Bounds on the spin states of a dimer of edge-sharing t₂g ions with 10 electrons

The cluster has six orbitals and 10 electrons, with model parameters in eV:
- ions A and B: orbitals xz, yz and xy at ε = 0, with xz and yz raised by 0.5; U = 1.5, J = 0.3
Each atom has Σ εᵢnᵢ + U Σ nᵢ↑nᵢ↓, plus Kanamori's (U − 5J/2)nᵢnⱼ − 2J Sᵢ·Sⱼ + J(c†ᵢ↑c†ᵢ↓cⱼ↓cⱼ↑ + h.c.) for each pair of its orbitals. The hopping −t Σσ (c†ᵢσ cⱼσ + h.c.) has t = 1 for A(xy)–B(xy); t = −0.2 for A(xz)–B(yz) and A(yz)–B(xz).

E(S) is this finite model's lowest energy with total spin S, measured from 21 eV, the rounded minimum without hopping. Which spin is lowest, and how much of the Hilbert space does a proof need?

Bounds are rounded outwards (lower ones down, upper ones up, after a tiny safety margin that can shift even round values). Unless stated otherwise, differences and percentages come from the printed numbers, and those marked ≤ are rounded up.

Write n(s) for an atom with n electrons and spin s. The atomic multiplets used below are
- A and B: 4(1) at 6.6; 4(0) at 6.7, 7.1 and 8.2; 5(1/2) at 10.5 and 11; 6(0) at 15.5

Sort the states of spin S into classes by the multiplet on each atom, merging classes that differ by a symmetry of the bond pattern. If a state's parts have lengths xₖ, then ⟨H⟩ ≥ Σ fₖxₖ² − 2Σ τₖₗxₖxₗ, where fₖ is class k's atomic energy and τₖₗ, for l < k, is the norm of the hopping between two classes. So this comparison matrix's lowest eigenvalue bounds E(S) from below. H also conserves the parity of the electron count in each of {A(xz), B(yz)}, {A(yz), B(xz)} and {A(xy), B(xy)}, so each parity sector can have its own matrix, and E(S) is at least the least of their bounds. Numerically a lowest state lies in (even, even, even) for S = 0 and (even, odd, odd) for S = 1. There the matrix has five classes for S = 0 and two classes for S = 1.

class | A B | f | τ to earlier rows, S = 0 | τ to earlier rows, S = 1 | x² at the bound, S = 1 | true weight
1 | 5(1/2) 5(1/2) | 0 | – | no such state | – | –
2 | 5(1/2) 5(1/2) | 0.5 | no such state | – | 0.621 | 0.621
3 | 5(1/2) 5(1/2) | 1 | – | no such state | – | –
4 | 6(0) 4(1) | 1.1 | no such state | 1.20 to 2 | 0.379 | 0.379
5 | 6(0) 4(0) | 1.2 | 0.400 to 1 | no such state | – | –
6 | 6(0) 4(0) | 1.6 | 0.362 to 1, 0.853 to 3 | no such state | – | –
7 | 6(0) 4(0) | 2.7 | 0.171 to 1, 1.81 to 3 | no such state | – | –

With their entries unrounded, the matrices' lowest eigenvalues are at least −0.5215 and −0.4370. Next, keep all states below a cut in f. Alone they give an upper bound. Keeping their coupling to the rest, whose own block is replaced by floors from its comparison matrix, gives a lower bound. For S = 1 the cut keeps 10 of 15 states. The last row is a verified diagonalization, and the others took 0.05 s in all.

method | E(0) | E(1)
classes by charge alone | ≥ −1.489 | ≥ −0.937
classes by multiplet | ≥ −0.522 | ≥ −0.437
classes by multiplet and parity | ≥ −0.522 | ≥ −0.437
cut at 1 eV | [−0.522, 0.001] | [−0.437, −0.199]
all states | [−0.4184, −0.4183] | [−0.4370, −0.4369]

For S = 1 the multiplet bound in the sector shown is tight to 10⁻⁶ eV before rounding. The ground state is a triplet, and the singlet is 18.5 to 18.7 meV higher. Only the last row puts every other spin shown above its energy. Comparing the bounds by multiplet and parity with each other would wrongly favour S = 0.

With every hopping scaled, the bound by multiplet and parity and a numerical eigenvector give these brackets.

factor | E(0) | E(1) | width/|E(1)|
0.25 | [−0.0144, −0.0082] | [−0.01623, −0.01622] | ≤0.07%
0.5 | [−0.063, −0.032] | [−0.06056, −0.06055] | ≤0.02%
1.5 | [−1.445, −1.365] | [−1.02483, −1.02482] | ≤0.01%
2 | [−2.423, −2.338] | [−1.61868, −1.61867] | ≤0.01%